Is there a gap in a qubit chain with the moves 001 ↔ 100 and 101 ↔ 110?

Each site of an infinite chain has the states |0⟩, |1⟩, and H = Σhᵢ, where hᵢ acts on 3 consecutive sites as P₁ + P₂, with orthogonal projectors on
P₁: 2|001⟩ − |100⟩
P₂: |101⟩ − 2|110⟩
Bound Δ, the infimum of the positive spectrum over all finite defects and domain walls between zero-energy states.

All bounds are rounded outwards (lower ones down, upper ones up). The percentage width comes from the printed bounds, as does the percentage after “at least”, which is rounded down.

The moves conserve the count N(1). Up to period 3, the repeating patterns on which no term acts are 0 and 1.

Upper bounds. H maps a finite defect in such patterns only to other shapes and positions of it, and any positive level among these is at least Δ (z is the Bloch phase per step, tried at ±1). A search of hundreds of defects for low levels gave this example:
- …000 1 000… only hops, in steps of 2. On it 5H = 5 − 2z − 2z⁻¹. At z = 1 this is 1/5.

On 4 sites, h₁+h₂ splits the strings on which it acts into connected classes:
0001 0100 (and 2 more with this spectrum): [[4,−2], [−2,1]]/5, eigenvalues 0, 1
0011 1001 1010 1100: [[4,−2,0,0], [−2,5,0,−2], [0,0,1,−2], [0,−2,−2,5]]/5, characteristic polynomial x(x − 1)(25x² − 50x + 17), eigenvalues 0, (5 − 2√2)/5, 1, (5 + 2√2)/5
1011 1101 1110: [[1,−2,0], [−2,5,−2], [0,−2,4]]/5, eigenvalues 0, 3/5, 7/5

On 5 sites, h₁+h₂+h₃ has these classes:
00001 00100 10000 (and 1 more with this spectrum): [[4,−2,0], [−2,5,−2], [0,−2,1]]/5, eigenvalues 0, 3/5, 7/5
00010 01000: [[4,−2], [−2,1]]/5, eigenvalues 0, 1
00011 01001 01010 01100 (and 1 more with this spectrum): [[4,−2,0,0], [−2,5,0,−2], [0,0,1,−2], [0,−2,−2,5]]/5, characteristic polynomial x(x − 1)(25x² − 50x + 17), eigenvalues 0, (5 − 2√2)/5, 1, (5 + 2√2)/5
00101 00110 10001 10010 10100 11000: [[5,−2,−2,0,0,0], [−2,8,0,−2,0,0], [−2,0,5,0,−2,0], [0,−2,0,5,0,−2], [0,0,−2,0,2,−2], [0,0,0,−2,−2,5]]/5, eigenvalues 0, 3/5 (×2), 7/5 (×2), 2
00111 10011 10101 10110 11001 11010 11100: [[4,−2,0,0,0,0,0], [−2,5,0,0,−2,0,0], [0,0,2,−2,−2,0,0], [0,0,−2,5,0,−2,0], [0,−2,−2,0,9,0,−2], [0,0,0,−2,0,5,−2], [0,0,0,0,−2,−2,5]]/5, eigenvalues 0.0407, 0.445, 0.544, 0.926, …

Lower bounds. Let εₘ be the least nonzero level of m consecutive terms with open ends. Terms more than 2 apart commute, so their products are ≥ 0, and ‖h‖ ≤ 1. Squaring the block and adding its translates, as Knabe did, then gives Δ ≥ (mεₘ − 2²)/(m − 2), which no length below makes positive. More flexibly, a semidefinite program makes Σᵢⱼhᵢhⱼ/(m − |i − j|) − γΣhᵢ/m + Y⊗1 − 1⊗Y ≥ 0 on the block, where Y acts on the excited states of m − 1 terms, within each class of strings that they connect. Over all translates Y cancels and only distant products are missing, so H² ≥ γH and Δ ≥ γ.
m | largest matrix | εₘ ≥ | in the class of | unknowns in Y | γ | seconds
3 | 7 | 0.0407 | 00111 | 12 | fails (≈ −0.39) | 0.04
4 | 13 | 0.0405 | 001011 | 62 | fails (≈ −0.31) | 0.07
5 | 24 | 0.0359 | 0000111 | 258 | 0.199999 | 0.1
6 | 46 | 0.0354 | 00001011 | – | not run | 0.02
7 | 86 | 0.0340 | 000000111 | – | not run | 0.03
8 | 166 | 0.0338 | 0000001011 | – | not run | 0.07
9 | 314 | 0.0334 | 00000000111 | – | not run | 0.3

What mattered at m = 5. Each version of that inequality is limited by a worst block state (uncertified), whose products at distance 0, 1, … add up to about the best γ, in units of its energy. With Y = 0 it has ≈0, 45, 10, 42, 3% of its energy on successive terms, whereas Y forces equal shares.
version | % of its energy in the leading parts of h | products by distance | γ
Y = 0 | P₂: 60, P₁: 40 | 1.000, −0.236, −1.273, 0.005, ≈0 | none
no products beyond distance 2 | P₁: 71, P₂: 29 | 1.000, −0.182, −0.715 | 0.103
full | P₁: 55, P₂: 45 | 1.000, −0.363, −0.437, ≈0, ≈0 | 0.199999

So 0.199999 ≤ Δ ≤ 1/5, a width of under 0.001% of the upper bound. The level ε₉ ≤ 0.0335, with 35, 14, 40, 5, 4, 1, 1, <1, <1% of its energy on successive terms, lies at least 83% below Δ: the ends put it inside the bulk gap.